Hydrogen in a hard sphere with a rhombic field

In atomic units and without spin, H = ½p² − 1/r + 2(x² − y²) in the continuum ball r < 2, with ψ = 0 at its wall. Enclose E, the lowest level with L_z ≡ 1 mod 2, odd parity in y and even parity in z. Levels are counted within that sector.

Bounds are rounded outwards (lower ones and floors down, upper ones up). Gaps come from the printed numbers.

Split off U = 2(x² − y²), which is at least −8 in the ball. The rest separates, and local energies bound its first levels:
level | orbital (m) | at least | with U = −8
1 | 2p (1) | 1.576 | −6.424
2 | 4f (1) | 5.342 | −2.658
3 | 4f (3) | 5.342 | −2.658
4 | 3p (1) | 6.269 | −1.731
5 | 6h (1) | 10.245 | 2.245
6 | 6h (3) | 10.245 | 2.245
7 | 6h (5) | 10.245 | 2.245
8 | 5f (1) | 12.631 | 4.631

Try f = r(2 − r)Y(1, 1), where Y(ℓ, m) are normalized spherical harmonics with Condon–Shortley signs, taken real and going as sin mφ.
  (x² − y²)Y(1, 1) = r²[−(2/5)Y(1, 1) + (√210/35)Y(3, 3) + (√14/35)Y(3, 1)], and ⟨r²⟩ = 5/3.
With ⟨½p²⟩ = 21/8 and ⟨1/r⟩ = 7/8, E ≤ 2.625 − 0.875 − 4/3 ≤ 0.417, and the variance is 3.731. Temple's bound E ≥ ⟨H⟩ − variance/(ρ − ⟨H⟩) needs a floor ρ under level 2 but above ⟨H⟩, and −2.658 is too low.

To raise it, replace U by sU − 8(1 − s), so that every level rises with s. A floor ρ for one level then stays valid at larger s. There, each negative root of (H − ρ)v = μ(H − ρ)²v in a basis gives a floor ρ + 1/μ for one of the levels below (Lehmann). With 168 polynomials, and each s chosen beforehand from their Ritz values:
s | floor used | new floors, from level 1 | seconds, given the matrices
0.25 | 4.631 for level 8 | −4.740, −1.035, −0.649, 0.059, 3.799, 4.170, 4.428 | 0.009
0.3 | 4.170 for level 6 | −4.412, −0.718, −0.266, 0.434, 4.107 | 0.008
0.75 | 4.107 for level 5 | −1.589, 2.061, 2.971, 3.933 | 0.008
0.85 | 3.933 for level 4 | −0.995, 2.670, 3.659 | 0.008
1 | 3.659 for level 3 | −0.126, 3.582 | 0.007
With ρ = 3.582 as the floor for level 2, the single function f gives E ≥ 0.4167 − 3.731/3.165 ≥ −0.8. Two orthogonal functions, each normalized, do better:
function | row of H | row of H² | coefficient
r(2 − r)Y(1, 1) | 0.417, 1.526 | 3.905, 10.505 | 10
r³(2 − r)Y(3, 3) | 1.526, 6.188 | 10.505, 71.743 | −1
That mixture has ⟨H⟩ ≈ 17.368/101 ≈ 0.172, ⟨H²⟩ ≈ 252.143/101 ≈ 2.496 and variance 2.47, so −0.56 ≤ E ≤ 0.18.

Lehmann's lower bound is Temple's for the best mixture. Here it and Ritz's upper bound use polynomials in r, x, y and z that vanish at the wall, and Δ ≈ 3.71 is the distance to level 2.
degree | functions | Lehmann from 3.582 | Ritz | gap/Δ | seconds, given the matrices
2 | 1 | −0.8 | 0.5 | 0.35 | 0.003
3 | 2 | −0.26 | 0.40 | 0.18 | 0.003
4 | 5 | −0.21 | −0.03 | 0.049 | 0.003
5 | 8 | −0.138 | −0.087 | 0.014 | 0.003
6 | 14 | −0.134 | −0.118 | 0.0043 | 0.003
8 | 30 | −0.12631 | −0.12554 | 2.1e-4 | 0.004
10 | 55 | −0.125868 | −0.125845 | 6.2e-6 | 0.005
12 | 91 | −0.12585181 | −0.12585096 | 2.3e-7 | 0.007
The first floor, −2.658, is below E itself.

The best function has ⟨x² − y²⟩ ≈ −1.15 (f has −0.667), and its largest weights are 0.8912 on Y(1, 1), 0.0864 on Y(3, 3), 0.0184 on Y(3, 1), 0.0033 on Y(5, 5) and 3.8e-4 on Y(5, 3) (uncertified).

Scaling the applied field:
factor | steps in s | level 2's floor before | after | lower | upper
0.1 | 1 | 4.542 | 5.200 | 1.45801 | 1.45802
0.3 | 1 | 2.942 | 4.882 | 1.18838 | 1.18839
0.7 | 3 | −0.258 | 4.155 | 0.50977 | 0.50978
1 | 5 | −2.658 | 3.582 | −0.12586 | −0.12585
1.3 | 7 | −5.058 | 2.609 | −0.86953 | −0.86952